Seven quantum particles joined as a network of 14 bonds: bounds from springs

Seven distinguishable particles of mass 1 move in the three-dimensional continuum at zero total momentum. They are bonded along 12, 13, 14, 15, 17, 23, 24, 25, 34, 35, 36, 45, 46, 57, and H = Σpᵢ²/2mᵢ + Σ_bonds v(r), with ħ = 1. Bound the ground-state energy E for v = −1/r and v = r⁴.

Bounds are rounded outwards (lower ones down, upper ones up), and the constants in their formulas in the safe direction. Percentages come from the printed numbers.

If the kinetic energy is at least Σap², with each p conjugate to its bond, then E is at least the sum of the lowest levels e(a) of ap² + v. The naive split divides each particle's 1/2m equally among its bonds. Any springs kr²/2 on the bonds give a split that wastes nothing: if their ground state has ⟨r²⟩ = (3/2)D on a bond, then a = kD²/2 and p = Σₗ⟨rₗ·r⟩pₗ/⟨r²⟩ (optimized Hall–Post). In the tables D, a and e are rounded down in turn, and sums count each bond of a row. For k = 1 the normal modes' z = ω² solve (z − 6)²(z² − 8z + 10)(z² − 8z + 14) = 0, and are 1.55, 2.59, 5.41, 6, 6, 6.45, so Σω = ΣD ≈ 12.62.
bonds | naive a | D | a
12, 23, 24, 25 | 1/10 + 1/8 = 9/40 | 0.86734 | 0.37613
13, 14, 35, 45 | 1/10 + 1/10 = 1/5 | 0.83956 | 0.35243
15, 34 | 1/10 + 1/10 = 1/5 | 0.81649 | 0.33332
17, 36, 46, 57 | 1/10 + 1/4 = 7/20 | 1.03949 | 0.54026

For v = −1/r, scaling gives e(a) = −0.25/a. The best springs obey k ∝ 1/D^(3/2), solved by iteration (0.07 s) and rounded.
bond | naive e | e at k = 1 | tuned k | D | a | e
12 (×4) | −1.1112 | −0.6647 | 0.94 | 0.9004 | 0.3810 | −0.6562
13 (×4) | −1.2500 | −0.7094 | 0.98 | 0.8743 | 0.3745 | −0.6676
15 (×2) | −1.2500 | −0.7501 | 1 | 0.8622 | 0.3716 | −0.6728
17 (×4) | −0.7143 | −0.4628 | 0.48 | 1.4070 | 0.4751 | −0.5263
Summing over bonds gives E ≥ −14.8020 (naive), −8.8478 (k = 1) and −8.7460 (tuned k). Parabolas α + 0.212 kr²/2 that touch v lie above it, so envelope theory gives Σα + (3/2)Σω ≤ −11.6482 + 16.8592 × √0.212, and E ≤ −3.8856. A Gaussian with variances sD has ⟨H⟩ ≤ 4.2148/s − 11.185/√s, so E ≤ −7.4205 at s = 0.568. Write it as exp(−ρ²/4s). Any function of this hyperradius ρ sees at most −0.93663∇² − 45.444/ρ in 18 dimensions, the operator that reproduces those terms, so E ≤ −7.6293.
Thus −8.7460 ≤ E ≤ −7.6293. Relative to the best upper bound, the three splits fall short by 94%, 16% and 15%, and the envelope misses by 49%. Tuning the springs closes 8% of the gap left at k = 1.

For v = r⁴, scaling gives e(a) ≥ 3.79967 a^(2/3). The best springs obey k ∝ D, solved by iteration (0.06 s) and rounded.
bond | naive e | e at k = 1 | tuned k | D | a | e
12 (×4) | 1.405 | 1.9798 | 0.88 | 0.92634 | 0.37756 | 1.9848
13 (×4) | 1.299 | 1.8958 | 0.85 | 0.90145 | 0.34536 | 1.8703
15 (×2) | 1.299 | 1.8266 | 0.83 | 0.87370 | 0.31679 | 1.7657
17 (×4) | 1.887 | 2.5204 | 1 | 1.05582 | 0.55737 | 2.5734
Summing over bonds gives E ≥ 20.962 (naive), 29.2372 (k = 1) and 29.2454 (tuned k). Parabolas α + 3.42 kr²/2 that touch v lie below it, so envelope theory gives Σα + (3/2)Σω ≥ −8.309 + 17.998 × √3.42, and E ≥ 24.975. A Gaussian with variances sD has ⟨H⟩ ≤ 4.4998/s + 190.04 s², so E ≤ 29.616 at s = 0.228. Functions of its hyperradius see at most −0.99996∇² + 0.52789 ρ⁴ in 18 dimensions, so E ≤ 29.518.
Thus 29.2454 ≤ E ≤ 29.518. Relative to the best upper bound, the three splits fall short by 29%, 0.95% and 0.92%, and the envelope misses by 15%. Tuning the springs closes 3% of the gap left at k = 1.